Free energy of the repulsive lattice gas on the bow-tie lattice with two types of bond

The infinite bow-tie lattice has sites A and B in each cell (x,y). With a bare letter meaning cell 0, the bonds of type 1 are the translates of A–B, A–B(−1,0), A–B(0,−1) and A–B(−1,−1); those of type 2 are the translates of A–A(1,0). Each site holds n = 0 or 1 particles. The Boltzmann weight has a factor (1/6)^(nᵢnⱼ) for each bond of type 1, (1/3)^(nᵢnⱼ) for each bond of type 2 and 6^nᵢ for each site. Z sums these weights on a box of N sites with free boundaries. Bound p = lim (ln Z)/N, which is −βf per site.

Bounds are rounded outwards (lower ones down, upper ones up). Gaps and percentages come from the printed numbers.

Give the states 0, 1 independent probabilities (57/58, 1/58) on A; (2/13, 11/13) on B. By Gibbs–Bogoliubov, p is at least any state's entropy plus its mean log weight, here 0.2582 + 0.0292 ln(1/6) + 0.0001 ln(1/3) + 0.4317 ln 6, so p ≥ 0.9792.

Order the sites by y, then x, then letter, and write the weight as a product of one factor W per site, which depends on that site and on a few earlier ones, its shield. Summing over the last site turns its W into a number R(shield), and so on backwards, so each site multiplies Z by between min R and max R. Moving a positive factor from some sites in one W to their translates in another leaves p unchanged, and can make R more even. Each site is numbered 0, and its shield 1, 2, … is the first k of its list, but always includes those before the semicolon, with which it interacts.
A: B(−1,0), A(−1,0), B(0,−1), B(−1,−1); B(1,−1), B(2,−1), B(3,−1), B(−2,0), B(4,−1), B(−3,0), B(5,−1)
B: A; B(−1,0), B(1,−1), B(0,−1), B(2,−1), B(−2,0), B(3,−1), B(−3,0), B(4,−1), B(−4,0), B(5,−1)

With nothing moved, only the sites that interact with site 0 matter.
A: W = (1/6)^(−n₀ + n₀n₁ + n₀n₃ + n₀n₄) · (1/3)^(n₀n₂), so R(0000) = 1 + 6 = 7, R(0001) = R(0010) = R(1000) = 2, R(0011) = R(1001) = R(1010) = 7/6, R(0100) = 3, R(0101) = R(0110) = R(1100) = 4/3, R(0111) = R(1101) = R(1110) = 19/18, R(1011) = 37/36, R(1111) = 1 + 1/108 = 109/108.
B: W = (1/6)^(−n₀ + n₀n₁), so R(0) = 1 + 6 = 7, R(1) = 2.
Hence 109/108 × 2 ≤ e^(2p) ≤ 7 × 7, and 0.351 ≤ p ≤ 1.946.

At k = 1, move factors from 2 of A to 0 of A; 1 of A to 0 of B; 3 of A to 0 of B; 4 of A to 0 of B; 1 of B to 0 of A and 2,4 of A to 0,3 of A.
A: W = (1/6)^(−n₀ + n₀n₁ + n₀n₃ + n₀n₄) · (1/3)^(n₀n₂) · (9/14)^(n₀ − n₂) · (15/11)^n₁ · (11/9)^n₃ · (11/7)^n₄ · (5/12)^n₀ · (17/11)^(n₀n₃ − n₂n₄), so R(0000) = 2.607, R(0001) = 1.992, R(0010) = 1.728, R(0011) = 2.053, R(0100) = 2.389, R(0101) = 1.582 + 0.141 = 1.723, R(0110) = 2.164, R(0111) = 1.978, R(1000) = 1.729, R(1001) = 2.239, R(1010) = 1.782, R(1011) = 2.649, R(1100) = 2.311, R(1101) = 2.189, R(1110) = 2.5926 + 0.0596 ≈ 2.652, R(1111) = 2.646.
B: W = (1/6)^(−n₀ + n₀n₁) · (11/15)^n₀ · (9/11)^n₀ · (7/11)^n₀ · (12/5)^n₁, so R(0) = 1 + 126/55 = 181/55, R(1) = 12/5 + 252/275 = 912/275.
Hence, rounding outwards, 1.722 × 181/55 ≤ e^(2p) ≤ 2.653 × 912/275, and 0.867 ≤ p ≤ 1.088.

Next, arbitrary moved factors are optimized for each side separately, the lower one by a local search. The upper bound is then the Markov entropy decomposition, which replaces the entropy per site by that of a site given its shield. Gaps are relative to Δ = p − 0.5558, the gain over uniformly random states, which is 0.443 at the midpoint of the best bounds.
k | shield states | p ≥ | p ≤ | gap/Δ | time
1 | 18 | 0.985 | 1.070 | 19% | 0.2 s
2 | 20 | 0.987 | 1.047 | 14% | 0.2 s
3 | 24 | 0.990 | 1.024 | 7.7% | 0.2 s
4 | 32 | 0.9971 | 1.0003 | 0.72% | 0.2 s
5 | 64 | 0.99802 | 0.99893 | 0.21% | 0.2 s
7 | 256 | 0.99839 | 0.99865 | 0.059% | 0.4 s
9 | 1,024 | 0.998524 | 0.998545 | 0.0047% | 3 s
11 | 4,096 | 0.9985305 | 0.9985317 | 0.00027% | 54 s

Adding B(0,−1) for B at k = 4 divides the gap by 11, while adding B(−1,0) for B at k = 2 removes 29% of it. The Bethe approximation, 0.99912, lies 0.13% of Δ above the best upper bound. At k = 7, the upper bound is 1.946 with nothing moved, 1.1524 with one-site factors, 1.00735 with pairs, 0.99895 with triples, 0.99866 with four-site factors and 0.99865 with all.

The local distribution that attains the k = 11 upper bound has, uncertified, ⟨nᵢnⱼ⟩ = 0.025 on type 1, ⟨nᵢnⱼ⟩ = 0.006 on type 2 and ⟨nᵢ⟩ = 0.415, against 0.015, 0.0003 and 0.432 in the product state. With the weight 6^(nᵢ) changed to w^(nᵢ), w = 1000/167 gives p ≤ 0.9977026 and w = 1503/250 gives p ≤ 0.9993611. As p is convex in ln w, with slope ⟨nᵢ⟩, chords to p ≥ 0.9985305 prove 0.4143 ≤ ⟨nᵢ⟩ ≤ 0.4158, averaged over sites.